Cutting the dianion of dibenzo[a,e]pentalene into fragments: lower bounds in the Hubbard model

The neutral parent is C₁₆H₁₀, with the SMILES C1=C2C(=Cc3ccccc32)c2ccccc21. Its 16 carbons, numbered in that order, have one π orbital each, and the 19 bonds are 1–2–…–10, 11–12–13–14–15–16, 1–16, 2–10, 3–11, 5–10 and 11–16. The Hamiltonian is H = −Σ tᵢⱼhᵢⱼ + U Σ nᵢ↑nᵢ↓, where hᵢⱼ = Σσ (c†ᵢσ cⱼσ + h.c.) hops along a bond. The hopping tᵢⱼ is 0.9 on 2–3, and 1 on the other bonds, with U = 12.

We bound E₀, the lowest energy of this finite lattice model with 18 π electrons, using interacting pieces of at most six atoms.

Bounds are rounded outwards (lower ones down, upper ones up, after a tiny safety margin that can shift even round values). Gaps and percentages come from the printed numbers.

From above, the best determinant found, with Sᶻ = 1, gives 18.542 and a matrix-product state of bond dimension 200 gives E₀ ≤ 15.967, with a hopping energy of −11.3. For a lower bound, put xᵢ = nᵢ − 1 and qᵢ = xᵢ²/2. Since Σxᵢ = 2, the on-site terms equal 12Σqᵢ + 12, and any multiple μ(Σxᵢ − 2) can be subtracted. If H is cut into pieces, E₀ is at least the sum of their lowest eigenvalues, each taken over all electron numbers N and spins S (Anderson's bound).

Start with the bonds. Each term is shared equally among those of the 19 pieces that contain it. Here μ = 5.4, which leaves a constant of 22.8. Like pieces share a row.

piece | how many | N, S | energy ≥
−h₁₂ + 6q₁ + 4q₂ − 2.7x₁ − 1.8x₂ | 8 | 3, 1/2 | −0.752
−0.9h₂₃ + 4(q₂ + q₃) − 1.8(x₂ + x₃) | 1 | 3, 1/2 | −0.701
−h₂,₁₀ + 4(q₂ + q₁₀) − 1.8(x₂ + x₁₀) | 4 | 2, 0 | −0.829
−h₆₇ + 6(q₆ + q₇) − 2.7(x₆ + x₇) | 6 | 3, 1/2 | −0.701

So E₀ ≥ 22.8 − 8×0.752 − 0.701 − 4×0.829 − 6×0.701 = 8.561. The pieces' ground states disagree: ⟨q₂⟩ is 0.073 in {2, 10} but 0.262 in {1, 2} (the symmetry-averaged trial state has 0.110). Moving a little of a term to the piece where it contributes the higher energy raises the sum.

The next table tunes the shares, then adds a free-electron piece that spans the whole graph (its minimum is −Σ|one-electron levels|), and then lets overlapping pieces trade terms Sᵢ·Sⱼ, xᵢxⱼ and longer hops that cancel in the sum. Each entry has its own tuned μ.

pieces | how many | atoms in each | equal | tuned | free piece | trades | gap/hopping energy | seconds
bonds | 19 | 2 | 9.05 | 9.19 | 9.55 | 9.55 | 57% | 1.0
stars (an atom and its neighbours) | 16 | 3–4 | 13.09 | 14.15 | 14.15 | 14.16 | 16% | 2.3
connected triples | 28 | 3 | 12.31 | 12.92 | 12.92 | 12.96 | 27% | 2.1
pentagons and hexagons | 4 | 5–6 | 14.32 | 14.45 | 14.45 | 14.45 | 13% | 2.6
connected sets of four | 48 | 4 | 12.73 | 14.39 | 14.39 | 14.47 | 13% | 15
bonds with all their neighbours | 19 | 4–6 | 13.51 | 14.75 | 14.75 | 14.91 | 9.4% | 20

For the bonds with all their neighbours, the three steps remove 50%, 0% and 7% of the equal shares' gap.

Here is a whole certificate on the bonds with all their neighbours, with the shares from the column “tuned” rounded. Here μ = 4.27, which leaves a constant of 20.54. Copies are images under the twofold symmetry of H. A piece's slack is its mean in the symmetry-averaged trial state less its bound.

piece | copies | N, S | energy ≥ | slack
−0.42(h₁₂ + h₃₄) − 0.54h₂₃ − 0.28(h₂,₁₀ + h₃,₁₁) + 2.54(q₁ + q₄) + 5.18(q₂ + q₃) + 0.88(q₁₀ + q₁₁) − 0.92(x₁ + x₄) − 1.86(x₂ + x₃) − 0.32(x₁₀ + x₁₁) | 1 | 7, 1/2 | −0.640 | 0.150
−0.34h₁₂ − 0.18h₂₃ − 0.46h₂,₁₀ − 0.19h₅,₁₀ − 0.28h₉,₁₀ + 2.1q₁ + 4.23q₂ + 0.47q₃ + 0.57q₅ + 1.53q₉ + 3.78q₁₀ − 0.73x₁ − 1.5x₂ − 0.14x₃ − 0.18x₅ − 0.47x₉ − 1.33x₁₀ | 2 | 6, 0 | −0.450 | 0.119
0.02(q₁ + q₂) − 0.01(x₁ + x₂) | 2 | tie, 2 to 4 electrons | −0.001 | 0.002
−0.24h₁₂ − 0.5h₁,₁₆ − 0.22h₁₁,₁₆ − 0.31h₁₅,₁₆ + 4.42q₁ + 1.19q₂ + 0.69q₁₁ + 1.6q₁₅ + 4.21q₁₆ − 1.59x₁ − 0.47(x₂ + x₁₅) − 0.2x₁₁ − 1.5x₁₆ | 2 | 6, 1 | −0.399 | 0.091
−0.19(h₁,₁₆ + h₁₁,₁₂ + h₁₅,₁₆) − 0.13h₃,₁₁ − 0.29h₁₁,₁₆ + 1.08q₁ + 0.43q₃ + 2.51q₁₁ + 1.09q₁₂ + 0.97q₁₅ + 2.69q₁₆ − 0.38x₁ − 0.13x₃ − 0.88x₁₁ − 0.34x₁₂ − 0.3x₁₅ − 0.96x₁₆ | 2 | 6, 0 | −0.299 | 0.073
−0.31h₁,₁₆ − 0.19h₁₁,₁₆ − 0.28h₁₄,₁₅ − 0.5h₁₅,₁₆ + 1.84q₁ + 0.64q₁₁ + 1.87q₁₄ + 4.61q₁₅ + 4.13q₁₆ − 0.64x₁ − 0.19x₁₁ − 0.69x₁₄ − 1.54x₁₅ − 1.51x₁₆ | 2 | 5, 1/2 | −0.380 | 0.080
−0.13h₂,₁₀ − 0.11h₅,₁₀ − 0.19h₈₉ − 0.36h₉,₁₀ + 0.48q₂ + 0.39q₅ + 1.27q₈ + 3.28q₉ + 2.6q₁₀ − 0.16x₂ − 0.12x₅ − 0.45x₈ − 1.11x₉ − 0.97x₁₀ | 2 | 5, 1/2 | −0.245 | 0.061
0.01(q₅ + q₈) + 0.04(q₆ + q₇) − 0.01(x₆ + x₇) | 2 | 4, several spins | −0.001 | 0.005
−0.72h₆₇ − 0.89h₇₈ − 0.55h₈₉ + 4.78q₆ + 9.52q₇ + 8.44q₈ + 3.52q₉ − 1.95x₆ − 3.36x₇ − 3.03x₈ − 1.44x₉ | 2 | 5, 1/2 | −0.655 | 0.089
−0.11h₇₈ − 0.26h₈₉ − 0.17h₉,₁₀ + 0.57q₇ + 2.28q₈ + 2.58q₉ + 0.9q₁₀ − 0.21x₇ − 0.79x₈ − 0.91x₉ − 0.38x₁₀ | 2 | 5, 1/2 | −0.167 | 0.035

So E₀ ≥ 20.54 − 0.640 − 2×0.450 − 2×0.001 − 2×0.399 − 2×0.299 − 2×0.380 − 2×0.245 − 2×0.001 − 2×0.655 − 2×0.167 = 14.706. The slacks of all copies add up to 1.260, which is this certificate's gap up to rounding, and 19% of that lies in the piece on {1, 2, 3, 5, 9, 10} and its image. The best entry in the table of all the cuts gives 14.91 ≤ E₀ ≤ 15.967.